16 repelling beads joined by 32 springs into a tesseract

Classical beads a to p move in a plane. Each of the springs ab, ad, af, al, bc, bg, bm, cd, ch, cn, de, do, ef, eh, ej, fg, fk, gh, gp, hi, ij, in, ip, jk, jo, kl, kp, lm, lo, mn, mp, no has the energy r²/2, and each of the 120 pairs of beads adds 1/r, r being their distance. Springs can cross. Enclose the lowest energy E₀.

Bounds are rounded outwards (lower ones down, upper ones up) after allowing for numerical error, which can move even a round value, the best c is rounded down, and energies in other dimensions are rounded up. Unless stated otherwise, gaps come from the printed bounds.

For any w > 0, 1/r ≥ m(w) − wr²/2 with m = (3/2)w^(1/3), and equality at w = 1/r³. Giving each pair a weight w leaves Σ m(w) plus a quadratic form in the positions, with the matrix Ω = L − L(w), where L is the springs' graph Laplacian and L(w) that of the weights. So Ω ⪰ 0 proves E₀ ≥ Σ m(w).

Equal weights. The degrees are 4, 4, 4, 4, 4, 4, 4, 4, 4, 4, 4, 4, 4, 4, 4, 4, and det(λ − L) = λ(λ − 2)⁴(λ − 4)⁶(λ − 6)⁴(λ − 8). Its lowest nonzero root, 2, must cover the eigenvalue 16w of L(w), so w = 0.125 and E₀ ≥ 89.99.

Paths. There are 32, 48, 32, 8 pairs at graph distances D = 1, 2, 3, 4. Try w = c/D³. By Cauchy–Schwarz a pair's r² is at most D times the sum of r² along a shortest path, so it loads each spring there by c/D², shared equally among such paths. The loads, divided by c, are
ab ad af al bc bg bm cd ch cn de do ef eh ej fg fk gh gp hi ij in ip jk jo kl kp lm lo mn mp no: 1 + 3/4 + 3/9 + 1/16 = 2.1458
Loads up to 1 keep Ω ⪰ 0, so c ≈ 0.4660. The unrounded c gives m ≈ 1.1629, 0.5815, 0.3876, 0.2907 and E₀ ≥ 79.85. Testing Ω directly allows c = 0.6658, for 89.93.

Free weights. E is convex in the Gram matrix of the beads, so its minimum in 15 dimensions is easy to find, and its unrounded distances give the best w, here rounded down.
pairs | D | r | w | m | r in 2D
ab ad af al bc bg bm cd ch cn de do ef eh ej fg fk gh gp hi ij in ip jk jo kl kp lm lo mn mp no | 1 | 1.403 | 0.361 | 1.0681 | 0.95–1.93
ac ae ag ak am ao bd bf bh bl bn bp ce cg ci cm co df dh dj dl dn eg ei ek eo fh fj fl fp gi gk gm hj hn hp ik im io jl jn jp km ko ln lp mo np | 2 | 1.984 | 0.127 | 0.7540 | 0.88–2.91
ah aj an ap be bi bk bo cf cj cl cp dg di dk dm el en ep fi fm fo gj gl gn hk hm ho il jm kn op | 3 | 2.430 | 0.0696 | 0.6170 | 1.00–3.49
ai bj ck dp em fn go hl | 4 | 2.806 | 0.0452 | 0.5343 | 1.00–3.97
Ω has the diagonal 1.47, 1.47, 1.47, 1.47, 1.47, 1.47, 1.47, 1.47, 1.47, 1.47, 1.47, 1.47, 1.47, 1.47, 1.47, 1.47, and exact elimination finds only the positive pivots 1.47, 1.19, 1.17, 0.805, 1.15, 0.769, 0.717, 0.03, 1.10, 0.710, 0.668, 0.599, 0.06, 0.05, 0.01. So E₀ ≥ 94.38. Weights of 14 digits (0.03 s) give 94.51, and with the best of 150 descents in 2D,
94.51 ≤ E₀ ≤ 106.85.

Relative to the upper bound, the gap is 16% with equal weights, 25% with paths, 16% with the best c and 12% with free weights. The relaxed optimum spans 4 dimensions (numerically), with Σx² = 7.88, 7.88, 7.88, 7.88 along its principal axes. The trial has Σx² = 18.4, 17.2. Of the gap, from unrounded values, 0.5% is the quadratic form Ω, and the tangents lose 99.5%, led by the rows of ac (43.7%), ab (26.7%) and ah (22.7%). The best energies found in 1D (151.13) and in 3D (98.07) obey the same bound.